3-state Potts model on the Lieb lattice, with J₁, J₂, J₃ and J₃″

The infinite Lieb lattice consists of the integer points (x, y) with no odd coordinate (type A) or one (type B), with metric R² = x² + y². Each site has one of 3 colours s, and H = Σ J δ(sᵢ, sⱼ), counting each pair once, with couplings labelled by symmetry class.

class | R² | example | pairs per site
1 | 1 | (0,0) to (1,0), A–B | 4/3
2 | 2 | (1,0) to (0,1), B–B | 4/3
3 | 4 | (0,0) to (2,0), A–A | 2/3
3″ | 4 | (0,1) to (2,1), B–B, no site at its midpoint | 2/3

Bound the ground-state energy per site, E₀, for (J₁, J₂, J₃, J₃″) = (−8, 3, 5, 3), (−6, 4, 2, 1), (−6, 4, −2, 1) and (4, 1, 1, 1).

With spatial averages P = ⟨δ(sᵢ, sⱼ)⟩, the energy per site is E = (4/3)J₁P₁ + (4/3)J₂P₂ + (2/3)J₃P₃ + (2/3)J₃″P₃″. An inequality that holds in every state of a small cluster can be averaged over all the cluster's symmetry images. That makes it a linear constraint on these moments in any configuration, periodic or not. Below, a, b, c, … are the values on a cluster's sites, in order, and brackets give the classes of their pairs. Each step adds a constraint that the last optimum violates, and minimizes E again. The steps were picked from a wider search, with the final certificate known.

For (−8, 3, 5, 3), E = −(32/3)P₁ + 4P₂ + (10/3)P₃ + 2P₃″. Term by term, E ≥ −32/3 at the moments (P₁, P₂, P₃, P₃″) = (1, 0, 0, 0).
On the right triangle a (0,0), b (1,0), c (0,1) [ab, ac in class 1; bc in 2], weights −1, 1, 1 give ⟨Σ N²⟩ = 3 − 4P₁ + 2P₂ ≥ 1, or L₁ = 1 − 2P₁ + P₂ ≥ 0. Here N is the total weight of the sites of one colour, and 3 integers with a given sum have the least Σ N² when as equal as possible. It was −1 at the last optimum; now linear programming gives E ≥ −20/3 at (1, 1, 0, 0).
On the straight row a (0,0), b (1,0), c (2,0) [ab, bc in 1; ac in 3], weights 1, −1, 1 give ⟨Σ N²⟩ = 3 − 4P₁ + 2P₃ ≥ 1, or L₂ = 1 − 2P₁ + P₃ ≥ 0. It was −1; now E ≥ −16/3 at (1/2, 0, 0, 0).
On the square a (1,0), b (0,1), c (2,1), d (1,2) [ab, ac, bd, cd in 2; ad, bc in 3″], unit weights give ⟨Σ N²⟩ = 4 + 8P₂ + 4P₃″ ≥ 4+1+1, or L₃ = −1 + 4P₂ + 2P₃″ ≥ 0. It was −1; now E ≥ −29/6 at (5/8, 1/4, 1/4, 0).
The certificate is E + 29/6 = 2L₁ + (10/3)L₂ + (1/2)L₃ + P₃″, in which no term is negative. From above, a search of periodic cells suggests colour 1 at (0,0), (1,0), (3,0); colour 2 at (2,0), (2,1), (2,2), (2,3); otherwise colour 3, with periods (4,0), (0,4) (12-site 2×2 cell). Per cell 10 of 16, 4 of 16, 2 of 8 and 0 of 8 pairs are alike, which matches the optimum, so E₀ = −29/6.
Relative to the ordering energy (a uniformly random configuration’s energy minus this one’s), −4/9 + 29/6 = 79/18, the gap went 133%, 42%, 11%, 0, and dropping one constraint reopens it to 34% (L₁), 42% (L₂) or 11% (L₃). For general couplings the multipliers are (−2J₁ − 2J₃)/3 on L₁, 2J₃/3 on L₂, (J₁ + 2J₂ + J₃)/6 on L₃ and (2J₃″ − J₁ − 2J₂ − J₃)/3 on P₃″. Varying J₃″ alone, the proof holds for J₃″ ≥ 3/2. Below 3/2 the structure is beaten by colour 1 at (0,0), (1,0), (3,0); colour 2 at (1,2), (2,2), (3,2); otherwise colour 3, with periods (4,0), (0,4) (12-site 2×2 cell), with moments (1/2, 0, 0, 1/2).

For (−6, 4, 2, 1), E = −8P₁ + (16/3)P₂ + (4/3)P₃ + (2/3)P₃″. With L₁ to L₃, E ≥ −11/3 at (1/2, 0, 0, 1/2).
The certificate is E + 11/3 = 4L₁ + (1/3)L₃ + (4/3)P₃. Take colour 1 at (0,0), (1,0), (3,0); colour 2 at (1,2), (2,2), (3,2); otherwise colour 3, with periods (4,0), (0,4) (12-site 2×2 cell). Per cell 8 of 16, 0 of 16, 0 of 8 and 4 of 8 pairs are alike, which matches the optimum, so E₀ = −11/3.
Relative to the ordering energy, −2/9 + 11/3 = 31/9, dropping one constraint reopens the gap to 77% (L₁) or 9.7% (L₃). The simpler choice of colour 1 at (0,0), (1,0), (1,2); otherwise colour 2, with periods (2,2), (2,−2) (6-site √2×√2 cell) has moments (1/2, 0, 0, 1), so the certificate's nonzero term is L₃ = 1, and it lies (1/3)·1 = 1/3 above the lower bound.

For (−6, 4, −2, 1), E = −8P₁ + (16/3)P₂ − (4/3)P₃ + (2/3)P₃″. With L₁ to L₃, E ≥ −5 at (5/8, 1/4, 1, 0).
The certificate is E + 5 = 4L₁ + (1/3)L₃ + (4/3)(1 − P₃). Take colour 1 at (1,0); colour 2 at (1,2); otherwise colour 3, with periods (2,2), (2,−2) (6-site √2×√2 cell). Per cell 4 of 8, 0 of 8, 4 of 4 and 2 of 4 pairs are alike, and the moments are (1/2, 0, 1, 1/2), so E₀ = −5.
Relative to the ordering energy, −10/9 + 5 = 35/9, dropping one constraint reopens the gap to 103% (L₁) or 8.6% (L₃). The simpler choice of colour 1 everywhere has moments (1, 1, 1, 1), so the certificate's nonzero term is L₃ = 5, and it lies (1/3)·5 = 5/3 above the lower bound.

For (4, 1, 1, 1), E = (16/3)P₁ + (4/3)P₂ + (2/3)P₃ + (2/3)P₃″. With L₁ to L₃, E ≥ 1/3 at (0, 0, 0, 1/2).
On a (0,0), b (1,0), c (2,0), d (0,1), e (2,1), f (1,2) [ab, ad, bc, ce in 1; bd, be, df, ef in 2; ac in 3; bf, de in 3″; ae, af, cd, cf in a further class 4, with R² = 5], weights 2, 2, 2, 1, 1, −1 give ⟨Σ N²⟩ = 15 + 24P₁ + 4P₂ + 8P₃ − 2P₃″ ≥ 9+4+4, or L₄ = −1 + 12P₁ + 2P₂ + 4P₃ − P₃″ ≥ 0. It was −3/2; now E ≥ 5/12 at (0, 1/4, 1/8, 0).
On a (0,0), b (1,0), c (2,0), d (0,1), e (2,1), f (1,2), with [ab] for δ(a, b), add these lines, whose means follow the arrows:
  [ab] + [ad] + [bc] + [ce] → 4P₁
  [bd] + [be] → 2P₂
  2[ac] → 2P₃
  [de] → P₃″
  [ae] + [cd] − ([af] + [cf]) → 0, in class 4
Over 3⁶ states the least sum is 1, so L₅ = −1 + 4P₁ + 2P₂ + 2P₃ + P₃″ ≥ 0. It was −1/4; now E ≥ 1/2 at (0, 1/8, 1/4, 1/4).
The certificate is E − 1/2 = (1/6)L₃ + (1/3)L₅ + 4P₁. Take colour 1 at (0,0), (1,2), (3,2); colour 2 at (2,0), (0,1), (2,2), (0,3); otherwise colour 3, with periods (4,0), (0,4) (12-site 2×2 cell). Per cell 0 of 16, 4 of 16, 2 of 8 and 0 of 8 pairs are alike, and the moments are (0, 1/4, 1/4, 0), so E₀ = 1/2.
Relative to the ordering energy, 8/3 − 1/2 = 13/6, the gap went 7.7%, 3.8%, 0, and dropping one constraint reopens it to 7.7% (L₃) or 3.8% (L₅). In this structure (2,3) and (2,1) and their periodic copies can each change at no cost, and no two share a term, so the residual entropy is at least (1/6) ln 2 per site.

The searches whose results were kept took 0.05 s, with candidate clusters and inequalities already listed.